Carrying a lower bound's operators from one molecule to another: 8 electrons in 6 orbitals of isodiazene with its N1–H4 bond stretched to 1.20 Å

Isodiazene (H₂N₂, SMILES [NH2+]=[N-], with its heavy atoms numbered from the left), with its N1–H4 bond stretched from 1.06 to 1.20 Å. It lies in the xy plane. Bond lengths in Å: N1–N2 1.19. We keep 8 electrons in 6 localized RHF/6-31G orbitals, and freeze the other 8. Filled in the mean field: 1 = σ(N1–H4), 2 = sp(N2), 3 = πz(N1–N2), 4 = p(N2). Empty: 5 = πz*(N1–N2), 6 = σ*(N1–H4).

Let a_p and b_p remove an up and a down electron from orbital p, and E_pq = a_p†a_q + b_p†b_q. Then H = Σ h_pq E_pq + ½ Σ (pq|rs) (E_pq E_rs − δ_qr E_ps) is defined by these rounded integrals, with h_pq = h_qp and (pq|rs) = (qp|rs) = (rs|pq). Any others are set to zero. That can drop small repulsion integrals. With that and the rounding, this H is only a model of the active space. Energies are in millihartree.
h11 = −3551, h22 = −3850, h33 = −3640, h44 = −3617, h55 = −3586, h66 = −2723, h12 = 49, h14 = −222, h16 = −490, h24 = −22, h26 = −33, h35 = 152, h46 = 151
(11|11) = 693, (11|22) = 266, (11|33) = 482, (11|44) = 316, (11|55) = 378, (11|66) = 622, (22|22) = 749, (22|33) = 390, (22|44) = 615, (22|55) = 597, (22|66) = 278, (33|33) = 568, (33|44) = 420, (33|55) = 506, (33|66) = 445, (44|44) = 635, (44|55) = 563, (44|66) = 322, (55|55) = 632, (55|66) = 368, (66|66) = 614
(13|13) = 34, (14|14) = 10, (15|15) = 16, (16|16) = 169, (23|23) = 23, (24|24) = 101, (25|25) = 93, (26|26) = 10, (34|34) = 10, (35|35) = 137, (36|36) = 17, (45|45) = 26, (46|46) = 35, (56|56) = 11
(11|12) = −5, (11|16) = 63, (11|24) = 9, (11|26) = −15, (11|35) = 117, (11|46) = 59, (22|12) = −2, (22|14) = 20, (22|16) = 44, (22|24) = 2, (22|26) = 25, (22|35) = −144, (22|46) = −91, (33|12) = −8, (33|14) = 28, (33|16) = 127, (33|35) = 75, (44|12) = −6, (44|14) = 26, (44|16) = 50, (44|24) = 2, (44|26) = 15, (44|35) = −105, (44|46) = −80, (55|12) = −8, (55|14) = 27, (55|16) = 90, (55|26) = 14, (55|35) = −74, (55|46) = −56, (66|12) = −3, (66|14) = −7, (66|16) = 15, (66|24) = 4, (66|26) = −12, (66|35) = 93, (66|46) = 58
(12|14) = −2, (12|16) = −7, (13|15) = 22, (13|23) = −2, (13|25) = −6, (13|34) = 4, (13|36) = 20, (13|56) = 15, (14|16) = 33, (14|24) = −3, (14|26) = 2, (14|46) = −7, (15|25) = −7, (15|36) = 14, (15|56) = 10, (16|24) = −2, (16|26) = 3, (16|35) = 49, (16|46) = −15, (23|25) = −44, (23|56) = −2, (24|26) = −27, (24|46) = 2, (25|36) = −3, (26|35) = −9, (26|46) = −7, (34|45) = −14, (34|56) = 5, (35|46) = 45, (36|45) = 4, (36|56) = 11, (45|56) = −6

E₀ is the lowest energy of this finite-basis H for 8 electrons with total spin 0. ⟨H⟩ is linear in the moments γ_pq = ⟨E_pq⟩ and Γ(pq|rs) = ⟨E_pq E_rs⟩ − δ_qr γ_ps, the spin-free one- and two-electron reduced density matrices (RDMs). As H is real, we can take the state to be real, with γ_pq = γ_qp and Γ(pq|rs) = Γ(rs|pq) = Γ(qp|sr). Minimizing ⟨H⟩ over all values of the moments that meet a chosen set of necessary conditions is a semidefinite program, and gives a lower bound (the variational 2-RDM method, or bootstrap).

Our operators are the excitations E_pq, the triplet excitations M_pq = √6 b_p†a_q, the singlet pairs S_pq = b_q a_p + b_p a_q, the triplet pairs T_pq = √6 a_q a_p, the hole pairs S† and T†, and c_p = √2 a_p and c†. The square roots only clear fractions. Averaging a state over all directions of its spin leaves γ and Γ unchanged, so we always do so, for trial states too. Then γ and Γ determine the averages of our operators' products. Normal ordering gives
⟨E_pq†E_rs⟩ = δ_pr γ_qs + Γ(qp|rs)
⟨T_pq†T_rs⟩ = Γ(pr|qs) − Γ(ps|qr)
For holes, add 2δ_pq w_rs + 2δ_rs w_pq − δ_ps w_rq − δ_rq w_ps to each Γ(pq|rs), where w = δ − γ.

The N-representability conditions that we impose are:
- Sum rules, two for the number of electrons and one for the total spin: Σ γ_pp = 8, Σ_r Γ(pq|rr) = 7γ_pq and Σ_r Γ(pr|rq) = −2γ_pq.
- Box bounds: 0 ≤ γ_pp ≤ 2, 0 ≤ Γ(pp|qq) ≤ 4, and any other γ is within ±1 and Γ within ±2.
- ⟨A†A⟩ ≥ 0 for each single operator A above.
- The square O†O has ⟨O†O⟩ ≥ 0 for every real combination O of the operators in a chosen basis, so that their moment matrix ⟨A†B⟩ is positive semidefinite. It has a block for each type of operator, and the constant 1 counts as type E. Complete blocks give the P (S, T), Q (S†, T†) and G (E, M) conditions.

This H is small enough to diagonalize, so we do that first. To make a trial state, we take the main kets of the exact lowest state, and optimize and round their amplitudes. This trial state, which we don't normalize, gives an upper bound. In its kets, pq creates the singlet pair a_p†b_q† + a_q†b_p†, and pp creates a_p†b_p†.
ψ = 200|11 22 33 44⟩ − 26|11 22 44 55⟩ − 23|22 33 44 66⟩ − 16|11 33 44 55⟩ − 11|11 22 35 46⟩ + 8|11 22 33 46⟩ − 8|11 22 33 55⟩ − 8|11 22 35 44⟩ − 6|11 22 33 66⟩ − 6|14 22 33 66⟩ + 3|13 22 44 56⟩ + 3|22 44 55 66⟩ + 2|11 22 35 66⟩ − 2|11 22 36 45⟩ − 2|11 22 44 66⟩ − 2|11 22 46 55⟩ + 2|11 22 55 66⟩ + 2|14 22 35 66⟩ − 2|16 22 35 44⟩ + 2|33 44 55 66⟩ + |11 26 35 44⟩
Its energy is U ≈ −17131.393, and its correlation energy, counted from its first ket, is 60. The orbitals hold 1.97, 1.99, 1.95, 1.98, 0.06 and 0.05 electrons. By the gap we mean U minus the lower bound, and by a gain or loss a rise or fall of the lower bound. We also solve with complete blocks beforehand, and use that bound and E₀ to judge our progress and decide when to stop.

We start from the 108 operators that come nearest to annihilating ψ, and add 4 by a quick search that, after each solve, takes the candidate with the highest estimated gain per operator. That gives this basis:
Complete blocks: S†
Block E: all but the constant, E11, E22, E33, E44, E51, E52, E54, E61, E62, E63 and E64
Block M: all but M51, M52, M53, M54, M61, M62, M63 and M64
Block S: S15, S16, S25, S26, S35, S36, S45, S46, S55, S56, S66
Block T: all but T12, T13, T14, T23, T24 and T34
Block T†: all but T15†, T36† and T56†
Block c: c5, c6
Block c†: all but c5† and c6†
The bound is then −17201.5.

At each step we look for single operators or small groups that would rule out the current minimizer, and shortlist them, mainly by cheap estimates that use ψ. We try each candidate by solving again, and keep the one that raises the bound most per operator. Those that we show or work through are picked afterwards: the winner, and a sample that favours large gains and violations. Choices are made before rounding, and ties or very near ties are broken arbitrarily. Gains, losses and computed bounds follow from the rounded gaps, so a very small gain or loss shows as zero. Moments, matrix entries, weights and other diagnostics are each rounded from unrounded values, so they can disagree in the last digits, or show as zero when small. Numbers are computed in floating point unless they are called proved. Proved bounds are rounded outwards, and the windows between them come from the printed numbers, as do percentages. By the minimizer we mean the optimal moments, taken near their analytic centre if they aren't unique.

In tables, O combines the new operators, and perhaps some already in the basis, so that its square has a negative average at the minimizer.

Steps 1 to 3, showing only what we keep:
step | gap | add | O | ⟨O†O⟩ | in ψ | gain
1 | 70.1 | E11, E44 | E35 + 0.7 E11 − 0.6 E44 + 0.3 E53 | −0.40 | 0.11 | 38.0
2 | 32.1 | E64 | E35 + 0.2 E64 + 0.1 E53 | −0.048 | 0.035 | 7.0
3 | 25.10 | E61 | E16 + 0.7 E35 + 0.2 E53 + 0.2 E61 | −0.10 | 0.027 | 8.78

The dual solution is a certificate: it writes ⟨H⟩ as the bound plus nonnegative terms, such as weighted squares. A term's slack is its value in ψ, so the slacks add up to the gap and show where the bound, or ψ, falls short. In a tight certificate, an operator's square can therefore have a large weight only if the operator nearly annihilates ψ. A certificate's split into squares isn't unique, so squares that we quote in different places can come from different splits.

Step 4. The gap is 16.32. We try 25 candidates, and show 7.
Terms with most slack, taking at most one from each block: the square of E35 + 0.88 E66 + 0.68 E46 + 0.68 E11 + … with weight 101 has 4.8; the square of S22† + 0.9 S11† + 0.56 S33† + 0.51 S44† + … with weight 67 has 1.7.
(a) The minimizer has γ55 = 0.11 (0.06 in ψ) and Γ(16|33) = −0.05 (0.01 in ψ; coefficient 254 in ⟨H⟩, counting every term with this moment). For A = T13†, B = T45† and C = T36†,
⟨A†A⟩ = 6 − 3γ11 − 3γ33 + Γ(11|33) − Γ(13|31) = 0.02
⟨A†B⟩ = Γ(14|35) − Γ(15|34) = 0.001, ⟨B†B⟩ = 6 − 3γ44 − 3γ55 + Γ(44|55) − Γ(45|54) = 0.02
⟨A†C⟩ = 3γ16 + Γ(13|36) − Γ(16|33) = 0.075, ⟨B†C⟩ = Γ(34|65) − Γ(35|64) = −0.066, ⟨C†C⟩ = 6 − 3γ33 − 3γ66 + Γ(33|66) − Γ(36|63) = 0.13
So O = A − 0.9B − 0.8C has ⟨O†O⟩ = −0.10, against 0.051 in ψ.
Adding T36† gains 1.12.
(b) The minimizer has Γ(16|33) = −0.05 (0.01 in ψ; coefficient 254 in ⟨H⟩). For A = E16, B = E33, C = E44 and D = E61,
⟨A†A⟩ = γ66 + Γ(16|61) = 0.0397
⟨A†B⟩ = Γ(16|33) = −0.047, ⟨B†B⟩ = γ33 + Γ(33|33) = 3.846
⟨A†C⟩ = Γ(16|44) = 0.000, ⟨B†C⟩ = Γ(33|44) = 3.808, ⟨C†C⟩ = γ44 + Γ(44|44) = 3.880
⟨A†D⟩ = Γ(16|16) = −0.244, ⟨B†D⟩ = Γ(16|33) = −0.05, ⟨C†D⟩ = Γ(16|44) = 0.00, ⟨D†D⟩ = γ11 + Γ(16|61) = 1.94
So O = A + 0.4B − 0.4C + 0.1D has ⟨O†O⟩ = −0.014, against 0.018 in ψ.
Adding E33 gains 2.01.
Gains from other candidates: E22 → 1.63; M52 → 0.01; M53 → 0.36; M61 and M64 → 1.21; M63 → 0.08.
We keep E33, which counts the electrons in πz(N1–N2). The new certificate has E33 in the square of E16 − 0.2 E66 + 0.15 E33 + 0.13 E61 + …, with weight 251, and its cross terms with E33 supply 84 of the coefficient 254 of Γ(16|33) in ⟨H⟩.

With 5 operators added, the gap is 14.31. We stop here, and accept this gap against the 5.84 that complete blocks would leave. We try removing each operator in turn, and drop 53 that add little. We keep these, with a gap of 15.46:
Complete blocks: S†
Block E: all but the constant, E12, E22, E23, E31, E32, E42, E45, E51, E52, E54, E62 and E63
Block M: M11, M12, M14, M16, M21, M33, M35, M41, M46, M55, M66
Block T†: T12†, T16†, T23†, T24†, T25†, T26†, T35†, T46†

The sum-of-squares certificate for the conditions that we chose, rounded to rational numbers and verified in exact arithmetic, proves E₀ ≥ −17146.86. These are some of its main squares:
weight | operator | slack
271 | E16 − 0.2 E66 + 0.15 E33 + 0.14 E35 + … | 0.8
222 | E35 + 0.38 E11 + 0.36 E66 − 0.35 E55 + … | 3.2
189 | S22† + 0.13 S44† + 0.12 S55† − 0.12 S35† + … | 0.7
160 | S11† − 0.25 S14† + 0.15 S66† + 0.13 S44† + … | 0.4
Since E16 puts an electron into the nearly full σ(N1–H4), it nearly annihilates ψ, and its square averages to only 0.030 there.
Since E35 puts an electron into the nearly full πz(N1–N2), it nearly annihilates ψ, and its square averages to only 0.061 there.
To see why S22† and S55† go together, note that S22†|11 33 44 55⟩ = S55†|11 22 33 44⟩. These kets have amplitudes −16 and 200 in ψ, so they cancel in S22† + 0.08 S55†. Its square averages to 0.00015 in ψ, against 0.025 for S22† alone.

With the trial state, we have proved −17146.86 ≤ E₀ ≤ −17131.39, a window of 15.47, or 26% of ψ's correlation energy. Our earlier diagonalization gave E₀ ≈ −17132.23, so the lower bound is off by 14.63 and the upper by 0.84.

The next molecule: The molecule C₅H₁₀S (SMILES CCC=C(C)S, with its heavy atoms numbered from the left). Bond lengths in Å: C3–C4, S–H16 1.33. We keep 8 electrons in 6 localized RHF/6-31G orbitals, and freeze the other 48. Filled in the mean field: 1 = π(C3–C4), 2 = sp(S), 3 = σ(S–H16), 4 = p(S). Empty: 5 = σ*(S–H16), 6 = π*(C3–C4). We choose molecules whose active orbitals, when localized, have the same pattern of σ and π bonds, if any. We number each one's orbitals to match the last as well as we can, by their integrals and mean-field density, and carry each operator over by those numbers. H now has these integrals:
h11 = −2097, h22 = −3176, h33 = −3184, h44 = −2853, h55 = −2433, h66 = −1801, h12 = −2, h13 = 3, h14 = −97, h15 = 4, h16 = 214, h23 = −215, h24 = 1, h25 = −68, h26 = −2, h34 = −1, h35 = −277, h36 = 2, h45 = −1, h46 = −116, h56 = 1
(11|11) = 457, (11|22) = 205, (11|33) = 197, (11|44) = 224, (11|55) = 198, (11|66) = 465, (22|22) = 577, (22|33) = 369, (22|44) = 450, (22|55) = 386, (22|66) = 214, (33|33) = 609, (33|44) = 388, (33|55) = 547, (33|66) = 207, (44|44) = 459, (44|55) = 378, (44|66) = 233, (55|55) = 537, (55|66) = 207, (66|66) = 496
(14|14) = 4, (16|16) = 138, (23|23) = 23, (24|24) = 78, (25|25) = 46, (26|26) = 4, (34|34) = 27, (35|35) = 142, (45|45) = 19, (46|46) = 13
(11|15) = 2, (11|16) = −5, (11|23) = −5, (11|25) = −10, (11|35) = 21, (11|46) = −36, (22|14) = 4, (22|16) = −29, (22|23) = 4, (22|25) = −24, (22|35) = 93, (22|46) = 44, (33|14) = 7, (33|15) = −2, (33|16) = −39, (33|23) = 32, (33|25) = 62, (33|35) = −49, (33|46) = 31, (44|14) = 9, (44|16) = −37, (44|23) = 20, (44|25) = 9, (44|35) = 73, (44|46) = 38, (55|14) = 7, (55|15) = −2, (55|16) = −35, (55|23) = 15, (55|25) = 42, (55|35) = −59, (55|46) = 30, (66|15) = 2, (66|16) = −4, (66|23) = −4, (66|25) = −8, (66|35) = 23, (66|46) = −38
(12|24) = −2, (14|16) = −21, (16|25) = −3, (16|35) = −3, (16|46) = −6, (23|25) = 28, (23|35) = 16, (23|46) = 5, (24|26) = 16, (24|34) = 23, (24|36) = 5, (24|45) = 15, (24|56) = 4, (25|35) = −16, (25|46) = 4, (26|34) = 5, (26|45) = 3, (34|36) = 5, (34|45) = 20, (34|56) = 4, (35|46) = 9, (36|45) = 4, (45|56) = 4

As before, we first diagonalize H, solve with complete blocks, and make a trial state:
ψ = 500|11 22 33 44⟩ − 94|22 33 44 66⟩ − 51|11 22 44 55⟩ − 15|11 33 44 55⟩ − 14|11 23 44 55⟩ − 10|14 22 33 66⟩ + 10|22 44 55 66⟩ − 7|11 22 33 55⟩ − 5|11 22 33 66⟩ + 4|11 25 33 44⟩ + 3|33 44 55 66⟩ + 2|11 22 33 46⟩ + 2|11 22 34 56⟩ − 2|11 22 36 44⟩ + 2|11 26 33 44⟩ − 2|15 22 33 44⟩ + 2|23 44 55 66⟩ − |11 22 35 46⟩ + |11 24 33 56⟩ + |14 22 55 66⟩ + |16 22 35 44⟩ + |16 25 33 44⟩ + |22 33 55 66⟩
Its energy is U ≈ −13493.801, and its correlation energy, counted from its first ket, is 44. The orbitals hold 1.93, 2.00, 1.98, 2.00, 0.03 and 0.07 electrons, each rounded separately.

With the same 64 operators, the bound is −13496.81 and the gap is 3.01. This is what removing some of them would lose, for the last H and for this one:
operator | loss before | loss now
E14 | 0.86 | 0.23
E16 | 22.4 | 2.28
M12 | 0.28 | 0.00
M16 | 0.27 | 0.02
S14† | 1.62 | 8.11
T12† | 24.0 | 0.04
T24† | 1.70 | 0.07
T25† | 35.1 | 2.54
T46† | 0.40 | 0.01

Step 1. The gap is 3.01. We try 29 candidates, and show 6.
Slack in each block or other part of the certificate, leaving out any that rounds to zero: E 1.73, M 0.14, S† 1.08, T† 0.06.
Terms with most slack: the square of E55 − 0.77 E66 − 0.77 E35 − 0.74 E11 + … with weight 90 has 1.1; the square of S22† − 0.88 S23† + 0.39 S44† + 0.26 S33† + … with weight 116 has 0.7.
The off-diagonal moments that lower the minimizer's energy most, relative to ψ, are Γ(22|35) = −0.013 (0.000 in ψ; coefficient 186 in ⟨H⟩), Γ(35|44) = −0.011 (0.001 in ψ; coefficient 146 in ⟨H⟩), Γ(25|25) = −0.10 (−0.06 in ψ; coefficient 46 in ⟨H⟩) and Γ(35|35) = −0.212 (−0.202 in ψ; coefficient 142 in ⟨H⟩).
add | O | ⟨O†O⟩ | in ψ | gain
E52 | E25 − 0.8 E35 − 0.13 E53 + 0.1 E52 | −0.0077 | 0.0056 | 1.02
M44 | M44 + 0.9 M66 − 0.8 M41 − 0.7 M33 + 0.7 M55 | −0.0031 | 0.0057 | 0.03
M51 | M11 − 0.5 M55 − 0.06 M51 | −0.013 | 0.019 | 0.15
M53, M61 | M16 − M35 − 0.2 M61 + 0.1 M53 | −0.14 | 0.009 | 0.19
S23, S33, S55 | S55 − 0.1 S23 + 0.1 S33 | −0.016 | 0.0083 | 0.48
T13†, T56† | T35† + 0.9 T12† − 0.7 T13† + 0.1 T56† | −0.035 | 0.055 | 0.33
We keep E52, which moves an electron from sp(S) to σ*(S–H16).

Step 2. The gap is 1.992. We try 29 candidates, and show 8.
Slack by part: E 1.14, M 0.13, S† 0.66, T† 0.06.
Terms with most slack: the square of E55 − 0.9 E66 − 0.86 E11 + 0.8 E33 + … with weight 86 has 0.8; the square of S22† + S44† − 0.61 S34† − 0.42 S23† + … with weight 33 has 0.24.
(a) The minimizer has Γ(13|45) = −0.007 (0.000 in ψ; coefficient 0 in ⟨H⟩) and Γ(15|43) = 0.006 (0.000 in ψ; coefficient 0 in ⟨H⟩). For A = T35† and B = T14†,
⟨A†A⟩ = 6 − 3γ33 − 3γ55 + Γ(33|55) − Γ(35|53) = 0.000
⟨A†B⟩ = Γ(13|45) − Γ(15|43) = −0.012, ⟨B†B⟩ = 6 − 3γ11 − 3γ44 + Γ(11|44) − Γ(14|41) = 0.002
So O = A + 0.9B has ⟨O†O⟩ = −0.020, against 0.0002 in ψ.
Adding T14† gains 0.033.
(b) The minimizer has γ36 = −0.08 (−0.01 in ψ; coefficient 4 in ⟨H⟩) and γ15 = −0.07 (−0.01 in ψ; coefficient 8 in ⟨H⟩). For A = T35†, B = T16† and C = T56†,
⟨A†A⟩ = 6 − 3γ33 − 3γ55 + Γ(33|55) − Γ(35|53) = 0.000
⟨A†B⟩ = Γ(13|65) − Γ(15|63) = −0.001, ⟨B†B⟩ = 6 − 3γ11 − 3γ66 + Γ(11|66) − Γ(16|61) = 0.002
⟨A†C⟩ = 3γ36 + Γ(35|56) − Γ(36|55) = −0.23, ⟨B†C⟩ = −3γ15 + Γ(15|66) − Γ(16|65) = 0.21, ⟨C†C⟩ = 6 − 3γ55 − 3γ66 + Γ(55|66) − Γ(56|65) = 5.74
So O = A − 0.8B + 0.07C has ⟨O†O⟩ = −0.025, against 0.023 in ψ.
Adding T56† gains 0.387.
Gains from other candidates: E23 → 0.197; E51 → 0.158; M53 → 0.079; M53 and M61 → 0.169; M61 → 0.051; S33 and S55 → 0.063.
We keep T56†, which puts a triplet pair into σ*(S–H16) and π*(C3–C4). The new certificate has T56† in the square of T35† − 0.94 T16† − 0.85 T25† + 0.04 T56† + …, with weight 18, and its cross terms with T56† supply 3.8 of the coefficient 4 of γ36 in ⟨H⟩.

Steps 3 and 4, showing only what we keep:
step | gap | add | O | ⟨O†O⟩ | in ψ | gain
3 | 1.605 | M32 | M33 + 0.8 M11 − 0.5 M32 | −0.014 | 0.0054 | 0.247
4 | 1.358 | E32 | E16 − 0.5 E32 + 0.2 E61 | −0.0073 | 0.0071 | 0.202

With 4 operators added, the gap is 1.156. We stop here, and accept this gap against the 0.252 that complete blocks would leave. We try removing each operator in turn, and drop E21, E24, E34, M12, M21, M35 and T24†, which add little. The gap is then 1.237.

The sum-of-squares certificate for the conditions that we chose, rounded to rational numbers and verified in exact arithmetic, proves E₀ ≥ −13495.039. These are some of its main squares:
weight | operator | slack
289 | E35 − 0.21 E55 − 0.19 E33 + 0.14 E44 + … | 0.10
198 | S33† + 0.1 S55† + 0.04 S25† + 0.03 S44† + … | 0.01
168 | E16 + 0.19 E61 + 0.13 E66 + 0.12 E11 + … | 0.02
76 | E66 + 0.95 E11 − 0.89 E55 − 0.74 E33 + … | 0.39
The sum E33 + E55 counts the electrons in σ(S–H16) and σ*(S–H16) together, and that number fluctuates much less than its parts: its variance is 0.0060 in ψ, against 0.051 for E55 alone.

With the trial state, we have proved −13495.039 ≤ E₀ ≤ −13493.801, a window of 1.238, or 2.8% of ψ's correlation energy. Our earlier diagonalization gave E₀ ≈ −13493.868, so the lower bound is off by 1.171 and the upper by 0.067.

Here is a summary, with the gap that each H has if we give it the final basis, or complete blocks:
molecule | gap at first | added | dropped | kept | gap then | with the final basis | with complete blocks
1 | 70.1 | 5 | 53 | 64 | 15.46 | 84.2 | 5.84
2 | 3.01 | 4 | 7 | 61 | 1.237 | 1.237 | 0.252